Checking a proposed bound for seven Pauli strings on two qubits

Each site has a spin ½ with Pauli matrices X, Y, Z, and a string is a product of these. A bound on the lowest eigenvalue E₀ is claimed by adding the numbered lines. Is the proof sound, and is the claim true?
  (a) H = −X₂ − X₁X₂ − 2Z₁X₂ − X₁Z₂ − 2Z₁Z₂ − 2Y₁Z₂ − 2Z₁Y₂
    (1) −X₁Z₂ − 2Y₁Z₂ ≥ −√5, as these anticommute
    (2) −X₁X₂ ≥ −1
    (3) −X₂ − 2Z₁X₂ − 2Z₁Z₂ − 2Z₁Y₂ ≥ −√13, as these anticommute
    Claim: E₀ ≥ −1 − √5 − √13
  (b) H = 3X₂ + 4X₁X₂ + 4Z₁X₂ − X₁Z₂ − 3Z₁Z₂ + 4Y₁Z₂ − 2Z₁Y₂
    (1) 3X₂ − X₁Z₂ − 3Z₁Z₂ + 4Y₁Z₂ ≥ −4, as when one string is ±1 the rest have mean 0
    (2) 4X₁X₂ + 4Z₁X₂ ≥ −4, as when one string is ±1 the rest have mean 0
    (3) −2Z₁Y₂ ≥ −2
    Claim: E₀ ≥ −10
  (c) H = X₂ − 2X₁X₂ + 2Z₁X₂ − 2X₁Z₂ + Z₁Z₂ − 2Y₁Z₂ − 3Z₁Y₂
    (1) X₂ − 2X₁Z₂ − 2Y₁Z₂ ≥ −3, as these anticommute
    (2) −2X₁X₂ ≥ −2
    (3) 2Z₁X₂ − 3Z₁Y₂ ≥ −√13, as these anticommute
    Claim: E₀ ≥ −5 − √13

Proved bounds are rounded outwards (lower ones down, upper ones up). Percentages come from the rounded numbers as printed.

(a) Line by line:
(1) (−X₁Z₂ − 2Y₁Z₂)² = 5, so the minimum is −√5.
(2) (−X₁X₂)² = 1, so the minimum is −1.
(3) X₂ and Z₁X₂ commute, and leave the cross term 2(−X₂)(−2Z₁X₂) = 4Z₁. The square is 13 + 4Z₁, so the minimum is −√17, not −√13.
The left sides add up to H. With line (3) corrected, the argument proves only E₀ ≥ −√5 − 1 − √17 = −1 − √5 − √17 ≥ −7.3592, against the claimed −1 − √5 − √13 ≈ −6.8416.

For an upper bound, take the state (unnormalized, with Z = 1 on ↑):
  4|↑↑⟩ + (2 + 2i)|↑↓⟩ + (1 + 2i)|↓↑⟩ + (2 − 2i)|↓↓⟩ on sites 1 and 2, with ⟨X₂⟩ = 12/37, ⟨X₁X₂⟩ = ⟨Z₁Y₂⟩ = 28/37, ⟨X₁Z₂⟩ = 8/37, ⟨Y₁Z₂⟩ = 32/37, ⟨Z₁X₂⟩ = 20/37, ⟨Z₁Z₂⟩ = 11/37
This gives ⟨H⟩ = −12/37 − 28/37 − 2·(20/37) − 8/37 − 2·(11/37) − 2·(32/37) − 2·(28/37) = −230/37 ≤ −6.2162. That does not contradict the claim.

On any set of mutually anticommuting strings P, Σ⟨P⟩² ≤ 1, because the operator Σ⟨P⟩P has the mean Σ⟨P⟩² and squares to that same number. These inequalities can be added with weights. The weighted sets
  1 × {X₁X₂, Z₁X₂}
  2 × {X₂, X₁Z₂, Z₁Z₂, Y₁Z₂}
  2 × {Z₁X₂, Z₁Z₂, Z₁Y₂}
add up to 2⟨X₂⟩² + ⟨X₁X₂⟩² + 3⟨Z₁X₂⟩² + 2⟨X₁Z₂⟩² + 4⟨Z₁Z₂⟩² + 2⟨Y₁Z₂⟩² + 2⟨Z₁Y₂⟩² ≤ 5. By Cauchy–Schwarz, with each squared coupling divided by its coefficient in that sum,
  ⟨H⟩² ≤ 5·(1/2 + 1 + 4/3 + 1/2 + 4/4 + 4/2 + 4/2) = 125/3,
so E₀ ≥ −5√15/3 ≥ −6.4550. The claim is true, though its proof was not sound.

Hence −6.4550 ≤ E₀ ≤ −6.2162, a gap of 3.8% of the trial energy's depth below the spectrum's mean (at 0). Numerically (uncertified) E₀ ≈ −6.2361, so the lower bound has 92% of the slack.

(b) Line by line:
(1) (3X₂ − X₁Z₂ − 3Z₁Z₂ + 4Y₁Z₂)² = 35, so the minimum is −√35, not −4. It is reached where no one string is ±1.
(2) (4X₁X₂ + 4Z₁X₂)² = 32, so the minimum is −4√2, not −4. It is reached where no one string is ±1.
(3) (−2Z₁Y₂)² = 4, so the minimum is −2.
The left sides add up to H. With lines (1) and (2) corrected, the argument proves only E₀ ≥ −√35 − 4√2 − 2 = −2 − 4√2 − √35 ≥ −13.5730, against the claimed −10.

For an upper bound, take the state:
  5|↑↑⟩ + (−3 + 2i)|↑↓⟩ + (1 − 2i)|↓↑⟩ + (−3 − 2i)|↓↓⟩ on sites 1 and 2, with ⟨X₂⟩ = −1/2, ⟨X₁X₂⟩ = ⟨Y₁Z₂⟩ = −11/14, ⟨X₁Z₂⟩ = 0, ⟨Z₁X₂⟩ = −4/7, ⟨Z₁Y₂⟩ = 9/14, ⟨Z₁Z₂⟩ = 5/14
This gives ⟨H⟩ = 3·(−1/2) + 4·(−11/14) + 4·(−4/7) − 3·(5/14) + 4·(−11/14) − 2·(9/14) = −87/7 ≤ −12.4285. That is below the claimed bound, so the claim is false.

Hence −13.5730 ≤ E₀ ≤ −12.4285, a gap of 9.2% of the trial energy's depth below the spectrum's mean (at 0). Numerically E₀ ≈ −12.4791, so the lower bound has 96% of the slack.

(c) Line by line:
(1) (X₂ − 2X₁Z₂ − 2Y₁Z₂)² = 9, so the minimum is −3.
(2) (−2X₁X₂)² = 4, so the minimum is −2.
(3) (2Z₁X₂ − 3Z₁Y₂)² = 13, so the minimum is −√13.
The left sides add up to H − (Z₁Z₂), not to H. With the missing term bounded by its size, the argument proves only E₀ ≥ −3 − 2 − √13 − 1 = −6 − √13 ≥ −9.6056, against the claimed −5 − √13 ≈ −8.6056.

For an upper bound, take the state:
  (2 + 4i)|↑↑⟩ − 5|↑↓⟩ + (−3 + 3i)|↓↑⟩ + (2 + 3i)|↓↓⟩ on sites 1 and 2, with ⟨X₂⟩ = −7/38, ⟨X₁X₂⟩ = 31/38, ⟨X₁Z₂⟩ = 8/19, ⟨Y₁Z₂⟩ = 33/38, ⟨Z₁X₂⟩ = −13/38, ⟨Z₁Y₂⟩ = 35/38, ⟨Z₁Z₂⟩ = −5/38
This gives ⟨H⟩ = −7/38 − 2·(31/38) + 2·(−13/38) − 2·(8/19) − 5/38 − 2·(33/38) − 3·(35/38) = −303/38 ≤ −7.9736. That does not contradict the claim.

The weighted sets
  2 × {X₁X₂, Z₁X₂}
  4 × {X₁X₂, X₁Z₂}
  7 × {X₂, X₁Z₂, Z₁Z₂, Y₁Z₂}
  9 × {Z₁X₂, Z₁Z₂, Z₁Y₂}
add up to 7⟨X₂⟩² + 6⟨X₁X₂⟩² + 11⟨Z₁X₂⟩² + 11⟨X₁Z₂⟩² + 16⟨Z₁Z₂⟩² + 7⟨Y₁Z₂⟩² + 9⟨Z₁Y₂⟩² ≤ 22. By Cauchy–Schwarz,
  ⟨H⟩² ≤ 22·(1/7 + 4/6 + 4/11 + 4/11 + 1/16 + 4/7 + 9/9) = 11719/168,
so E₀ ≥ −8.3521. The claim is true, though its proof was not sound.

Hence −8.3521 ≤ E₀ ≤ −7.9736, a gap of 4.7% of the trial energy's depth below the spectrum's mean (at 0). Numerically E₀ ≈ −8.0064, so the lower bound has 91% of the slack.